A static Holstein distortion of the Hubbard model on the staggered dimer ladder at n = 3/4

Spin-½ electrons move on an infinite one-dimensional lattice with sites A, B, C and D in each cell. Each cell's bonds, with the far end's cell offset in brackets, are of three types:
  α (strong legs): A–B, D–C(1), with t = 1
  β (weak legs): C–D, B–A(1), with t = 0.7
  γ (rungs): A–C, B–D, with t = 0.5
Each site has three bonds.

  H = −Σ_bonds t T_ij + Σ_sites U d_i,

with T_ij = Σ_σ (c†_iσ c_jσ + h.c.), n_i = n_i↑ + n_i↓ and d_i = n_i↑ n_i↓. Here U = 4. There are n = 3/4 electrons per site, or 3 per cell, and e is the ground-state energy per site. A static distortion adds u n_i to H on A and D, and subtracts it on B and C, at an elastic cost Ku² per site, with |u| ≤ 4. For which K does the minimum of Φ = e(u) + Ku² provably lie at u ≠ 0, and where?

Bounds on e, Φ and |u| are rounded outwards (lower ones down, upper ones up), and the limits on K down. Gaps come from the printed numbers.

Lower bounds come from Anderson's argument. In a symmetry-averaged state equivalent terms have equal means, so one cell of H − μ Σ n_i has the same mean as any cluster operator h with the same total coefficient for each type of term. That mean is at least the lowest level of h over all particle numbers. All sites are equivalent. At u ≠ 0 only the symmetries that keep the distortion count, so some types split. The coefficients are optimized on the sites A0 B0 C0 D0, and then on A0 B0 C0 D0 A1 B1 C1, there with T_ij and S_i·S_j allowed on further pairs (S_i the spin at i), in 3 s a point. Sites are named by position, so B1 is site B of cell 1. Upper bounds are from matrix-product states of bond dimension up to 56. The gap between the two is given relative to the energy 0.699 that the undistorted trial state gains over uncorrelated sites, filled at random so as to minimize just the on-site terms. At u = 0 these have energy 0.

At u = 0, with sites numbered from 1 as listed, the coefficients on four sites, at μ = 0, round to
  h = −2 T_12 − 1.4 T_34 − (T_13 + T_24)/2 + 9.34(d_1 + d_2)/2 + 6.66(d_3 + d_4)/2 + 0.1(n_1 + n_2)/2 − 0.1(n_3 + n_4)/2.
With 0, 1, 2, … electrons the lowest levels are about 0.00, −2.26, −3.89, −4.118, −3.91, −0.55, 3.68, 9.16, 16.00. The proved minimum gives e ≥ −4.1177/4 ≥ −1.030.

At u = 2, the coefficients on four sites, at μ = 0, round to
  h = −2 T_12 − 1.4 T_34 − 0.54 T_13 − 0.46 T_24 + 4.74 d_1 + 3.26 d_4 + 4.64 d_2 + 3.36 d_3 + 2.38 n_1 + 1.62 n_4 − 2.31 n_2 − 1.69 n_3.
The levels are about 0.00, −3.18, −5.49, −5.810, −5.42, −2.22, 2.36, 8.09, 16.00. The proved minimum gives e ≥ −5.8099/4 ≥ −1.453.

The table's other lower bounds, including all those on 7 sites, come from separate certificates that are not shown. Unless stated otherwise, what follows uses the better lower bound in each row.
u | lower bound, 4 sites | lower bound, 7 sites | upper bound | gap
0 | −1.030 | −0.797 | −0.699 | 14%
0.25 | −1.037 | −0.804 | – | –
0.5 | −1.059 | −0.825 | −0.733 | 13%
1 | −1.144 | −0.908 | −0.827 | 12%
1.5 | −1.278 | −1.042 | −0.971 | 10%
2 | −1.453 | −1.225 | −1.165 | 8.6%
2.5 | −1.666 | −1.450 | −1.401 | 7.0%
3 | −1.911 | −1.714 | −1.673 | 5.9%
4 | −2.480 | −2.320 | – | –

The lattice distorts if some trial state has Φ below the lower bound at u = 0:
  u = 0.5: −0.733 is too high
  u = 1: (−0.797 + 0.827)/1² proves it for K < 0.030
  u = 1.5: (−0.797 + 0.971)/1.5² proves it for K < 0.077
  u = 2: (−0.797 + 1.165)/2² proves it for K < 0.092
  u = 2.5: (−0.797 + 1.401)/2.5² proves it for K < 0.096
  u = 3: (−0.797 + 1.673)/3² proves it for K < 0.097
So u ≠ 0 for every K < 0.097. The bound from four sites would reach K < 0.071. If the trial energy at u = 0 were exact, the limit would be 0.136.

A symmetry reverses u, and e is concave in u since H is linear in it. So between grid points e lies above the chords of the lower bounds. At K = 0.078 the best trial state has Φ ≤ −1.673 + 0.078 × 3² ≤ −0.971.
range of u | slope of the chord | Φ is at least | verdict
0 to 0.25 | −0.028 | −0.800 | excluded
0.25 to 0.5 | −0.084 | −0.806 | excluded
0.5 to 1 | −0.166 | −0.830 | excluded
1 to 1.5 | −0.268 | −0.867 | excluded
1.5 to 2 | −0.366 | −0.913 | excluded
2 to 2.5 | −0.45 | −0.963 | excluded
2.5 to 3 | −0.528 | −1.012 | possible
3 to 4 | −0.606 | −1.074 | possible
Solving for the crossings, and rounding outwards, leaves 2.56 ≤ |u| ≤ 4.

At K = 0.054, u = 3 gives Φ ≤ −1.187, which leaves 2.8 ≤ |u| ≤ 4. At K = 0.2, u = 0 gives Φ ≤ −0.699, which leaves |u| ≤ 1.07. At K = 0.5, u = 0 gives Φ ≤ −0.699, which leaves |u| ≤ 0.51.